Sums of squares for a spin-½ chain with YXY and Z terms

Each site n ∈ ℤ has a spin ½, with Pauli matrices Xₙ, Yₙ, Zₙ, and

H = Σₙ [YₙXₙ₊₁Yₙ₊₂ + 0.75 Zₙ].

Bound the ground-state energy per site, e, by writing H as a constant plus squares.

Bounds are rounded outwards (lower ones down, upper ones up), but values after ≈ are rounded to the nearest. Gaps come from the printed numbers.

Term by term, e ≥ −1.75. Anticommuting terms do better: (Y₁X₂Y₃ + 0.75Z₁)² = 1.5625, so e ≥ −1.25.

A square A†A has a nonnegative mean, and a Pauli string's lies in [−1, 1]. Write ≃ for equality once summed over translates.
A = 9 + 3Z₂ + 3Z₃ + X₁Y₂Y₃ − X₂Y₃Y₄ + 8Y₂X₃Y₄ has A†A = 165 + 54Z₂ + 54Z₃ + 2Z₂Z₃ + 18X₁Y₂Y₃ − 18X₂Y₃Y₄ + 144Y₂X₃Y₄ ≃ 165 + 108Z₁ + 2Z₁Z₂ + 144Y₁X₂Y₃.
The summand of H is then ≃ (1/144) A†A − 55/48 − (1/72) Z₁Z₂, so e ≥ −55/48 − 1/72 = −167/144 ≈ −1.1597.

Matrix-product states of bond dimension χ give e ≤ −0.860 (χ = 2), −1.0953 (χ = 4), −1.1006 (χ = 8) and −1.1009 (χ = 16 to 32). The best product state found has −0.7500, which puts the correlation energy at about 0.3509. Gaps to −1.1009 below are fractions of that.

A semidefinite program finds the best squares built from all strings, of limited length, in a window of sites, with leftover terms of H bounded by their size:

most factors | most sites spanned | window | strings | e ≥ | gap | time
1 | 1 | 4 | 13 | −1.75 | 185% | 0.01 s
1 | 1 | 12 | 37 | −1.75 | 185% | 0.01 s
2 | 2 | 4 | 40 | −1.145 | 13% | 0.02 s
2 | 2 | 10 | 112 | −1.119 | 5.2% | 0.05 s
2 | 3 | 6 | 100 | −1.120 | 5.4% | 0.04 s
3 | 3 | 4 | 112 | −1.134 | 9.4% | 0.04 s
3 | 3 | 6 | 208 | −1.120 | 5.4% | 0.1 s
2 | 3 | 10 | 184 | −1.1083 | 2.1% | 0.2 s
3 | 3 | 8 | 304 | −1.1057 | 1.4% | 0.9 s
3 | 3 | 12 | 496 | −1.1028 | 0.54% | 5 s
3 | 4 | 6 | 397 | −1.120 | 5.4% | 0.4 s
4 | 4 | 6 | 640 | −1.120 | 5.4% | 2 s

So −1.1028 ≤ e ≤ −1.1009. The lower bound comes from the row (3, 3, 12), by a separate certificate that is not printed. The row (2, 3, 10) falls from −1.1083 to −1.1100 when the squares may not use Yₙ anywhere, −1.1095 without YₙYₙ₊₁, −1.1093 without Xₙ, −1.1093 without YₙZₙ₊₁, −1.1093 without ZₙYₙ₊₁, −1.1092 without XₙYₙ₊₁, −1.1092 without YₙXₙ₊₁ and −1.1087 without YₙYₙ₊₂. Other strings, which it uses no more than these, were not tested.

uncertified mean | best row's optimum | trial state
YₙXₙ₊₁Yₙ₊₂ | −0.868 | −0.881
Zₙ | −0.313 | −0.294
ZₙZₙ₊₁ | 0.193 | 0.158